Moment hierarchy for the spin-1 Heisenberg model on the stacked triangular lattice, J = (0.4, 1)

Spins 1 sit on the infinite stacked triangular lattice (identical layers directly above each other). Its 3D cell has one site (A), and A(1,0,0) is A shifted by (1,0,0) cells. Each cell's four bonds form two symmetry classes:
class 1, J₁ = 0.4: A–A(1,0,0), A–A(0,1,0), A–A(1,−1,0) (in a layer, making sheets)
class 2, J₂ = 1: A–A(0,0,1) (between layers, making chains)
H = Σ J Sᵢ·Sⱼ counts each bond once, with ħ = 1. Bound the ground-state energy per site, e.

Bounds and proved ranges are rounded outwards (lower ends down, upper ends up), and a tiny safety margin can shift even round values. Gaps and percentages come from the printed numbers.

Let c₁, c₂ be the means of ⟨S·S⟩ over each class. Then e = 1.2 c₁ + c₂. Squares give a first bound. Their four-spin terms cancel by S×S = iS, and an unbonded pair is given its extreme S·S.
Let S be A's spin, and L₁ the sum over A(1,0,0), A(−1,0,0), A(0,1,0), A(0,−1,0), A(1,−1,0), A(−1,1,0) and L₂ the sum over A(0,0,1), A(0,0,−1). For U = −4.29 S − 0.36 L₁ − 0.98 L₂ + iS×(0.35 L₁ + L₂) and V = 4.3 + S·(0.35 L₁ + L₂),
  0 ≤ U†·U + V² = 55.2982 + 8.7273 S·L₁ + 22.6284 S·L₂ + 0.3746 L₁² + 2.1056 L₁·L₂ + 2.9604 L₂².
On average S·L₁ = 6c₁, S·L₂ = 2c₂, L₁² ≤ 30 + 12c₁, L₁·L₂ ≤ 12 and L₂² ≤ 6, so 56.859 c₁ + 45.2568 c₂ ≥ −109.5658.
Multiplying by 0.0211 gives e ≥ −2.31184 + R, with the remainder R = 0.00028 c₁ + 0.04509 c₂ (rounded away from zero). Since c₁ ≥ −2 and c₂ ≥ −2, R ≥ −0.09074. So e ≥ −2.4026.

Any state bounds e from above. These repeat a unit along the given cell vectors, perhaps with commuting or disjoint gates on top, so that interval arithmetic can evaluate them on the infinite lattice.
optimized unit | repeated by | e ≤
six unentangled spins | (2,−1,0) (1,1,0) (0,0,2) | −1.6 + 10⁻⁶
six spins with 24 commuting gates exp(−iθSᶻSᶻ), one a bond, in local axes | (2,−1,0) (1,1,0) (0,0,2) | −1.8106
one 6-site cluster | (2,−1,0) (1,1,0) (0,0,2) | −1.7033
one 6-site cluster joined by three 2-site gates | (2,−1,0) (1,1,0) (0,0,2) | −1.8013

The matrix ⟨P†Q⟩ over any list of operators is positive semidefinite in every state. A ground state averaged over symmetries keeps its energy, so entries can be equated under translations and 24 point operations, and many vanish or coincide by spin symmetries and time reversal. Optimizing over the remaining entries, or moments, is a semidefinite program, whose dual certificate is verified in interval arithmetic. The list is centred on A, with 1 included, and reach is the sum of an operator's sites' distances from the centre, in bonds. For example, with A, A(1,0,0), A(0,0,1) as sites 0 to 2, the matrix's real part, summed over components, includes
P \ Q | S₀ | S₁ | S₂ | iS₀×S₁ | iS₀×S₂
S₀ | 2 | c₁ | c₂ | −c₁ | −c₂
S₁ | c₁ | 2 | ⟨S₁·S₂⟩ | c₁ | 0
S₂ | c₂ | ⟨S₁·S₂⟩ | 2 | 0 | c₂
iS₀×S₁ | −c₁ | c₁ | 0 | 4 − c₁ − ⟨(S₀·S₁)²⟩ | 2⟨S₁·S₂⟩ − Re⟨(S₀·S₁)(S₀·S₂)⟩
iS₀×S₂ | −c₂ | 0 | c₂ | 2⟨S₁·S₂⟩ − Re⟨(S₀·S₁)(S₀·S₂)⟩ | 4 − c₂ − ⟨(S₀·S₂)²⟩

rung | operators added (how many) | moments | e ≥ | relative gap to −1.8106 | uncertified c₁, c₂ | seconds
1 | Sᵢ to reach 1 (9) | 6 | −3.2001 | 77% | −1.00, −2.00 | <0.1
2 | Sᵢ to reach 2 (35) | 21 | −3.2001 | 77% | −1.00, −2.00 | <0.1
3 | Sᵢ·Sⱼ on bonds to reach 5 (198) | 214 | −3.2001 | 77% | −1.00, −2.00 | 0.5
4 | Sᵢ×Sⱼ on bonds to reach 4 (82) | 352 | −2.0043 | 11% | −0.55, −1.34 | 1
5 | rank-2 SᵢSⱼ on bonds to reach 4 (82) | 352 | −2.0043 | 11% | −0.55, −1.34 | 1
6 | products of spins two steps apart to reach 2 (144) | 880 | −1.9418 | 7.2% | −0.52, −1.32 | 4
7 | three-spin products to reach 2 (112) | 953 | −1.9340 | 6.8% | −0.52, −1.31 | 5
8 | Sᵢ to reach 4 (189); Sᵢ·Sⱼ on bonds to reach 6 (252); Sᵢ×Sⱼ on bonds to reach 5 (198); rank-2 SᵢSⱼ on bonds to reach 6 (252) | 2318 | −1.9058 | 5.3% | −0.51, −1.29 | 25
Rank 2 is the symmetric traceless part of the tensor product, and pairs two steps apart get all three products. Three-spin products live on connected triples, as Sᵢ(Sⱼ·Sₖ) and Sᵢ·(Sⱼ×Sₖ). The levels of a two-arm star require 2c₂ ≥ −3, but rungs 1, 2 and 3 have −4.00, −4.00 and −4.00. Rung 4 has −2.68.

Starting from rung 7's −1.9340, each group of operators is either dropped or extended by one shell, and the extensions' gains were used to choose rung 8:
operators | e ≥ if dropped | next reach (how many) | moments | e ≥ if extended
Sᵢ | −2.0147 | 3 (91) | 1107 | −1.9170
Sᵢ·Sⱼ on bonds | −1.9543 | 6 (252) | 1055 | −1.9338
Sᵢ×Sⱼ on bonds | −1.9961 | 5 (198) | 1437 | −1.9197
rank-2 SᵢSⱼ on bonds | −1.9340 | 5 (198) | 1437 | −1.9340
products of spins two steps apart | −1.9711 | 3 (288) | 1313 | −1.9313
three-spin products | −1.9418 | 3 (312) | 1762 | −1.9238
Dropping Sᵢ costs most, 0.0807 or 65% of that rung's gap. Of the extensions that were run, that of Sᵢ gains most, 0.017 or 14% of that rung's gap.

Rung 8 raises the −2.4026 worked out above to −1.9058, with a separate certificate that isn't printed. So −1.9058 ≤ e ≤ −1.8106, which is 0.2106 to 0.3058 below the unentangled state's −1.6. Diagonalizing 12 sites with periods (2,0,1) (2,−2,−1) (0,2,−1) gives an uncertified −1.4119, which the upper bound rules out for the infinite lattice. Minimizing and maximizing a mean under rung 7 and e ≤ −1.8106 bounds it too.
symmetry-averaged mean | rung 8, uncertified | best trial state | proved range
c₁ | −0.513 | −0.494 | −0.615 to −0.321
c₂ | −1.290 | −1.218 | −1.425 to −1.072
S·S on A–A(1,0,1) (2 steps) | 0.450 | not run | 0.286 to 0.525
S·S on A–A(1,1,0) (2 steps) | 0.777 | not run | −0.201 to 0.998
S·S on A–A(1,1,1) (3 steps) | −0.799 | not run | −1.117 to 0.229
S·S on A–A(2,0,1) (3 steps) | 0.359 | not run | −0.853 to 0.666
S·S on A–A(1,1,2) (4 steps) | 0.805 | not run | not run

At other values of the spin S, rung 7 and a state with commuting gates, its repeating unit and angles chosen afresh for each row, give these bounds, beside the rung's uncertified means, all divided by S²:
S | e/S² ≥ | e/S² ≤ | relative gap | c₁ | c₂ | S·S on A–A(1,0,1)
1/2 | −2.3217 | −2.0574 | 13% | −0.52 | −1.69 | 0.43
3/2 | −1.8136 | −1.7370 | 4.4% | −0.51 | −1.20 | 0.48
2 | −1.7563 | −1.7015 | 3.2% | −0.51 | −1.14 | 0.48
5/2 | −1.7230 | −1.6806 | 2.5% | −0.51 | −1.11 | 0.48
3 | −1.7012 | −1.6669 | 2.1% | −0.51 | −1.09 | 0.49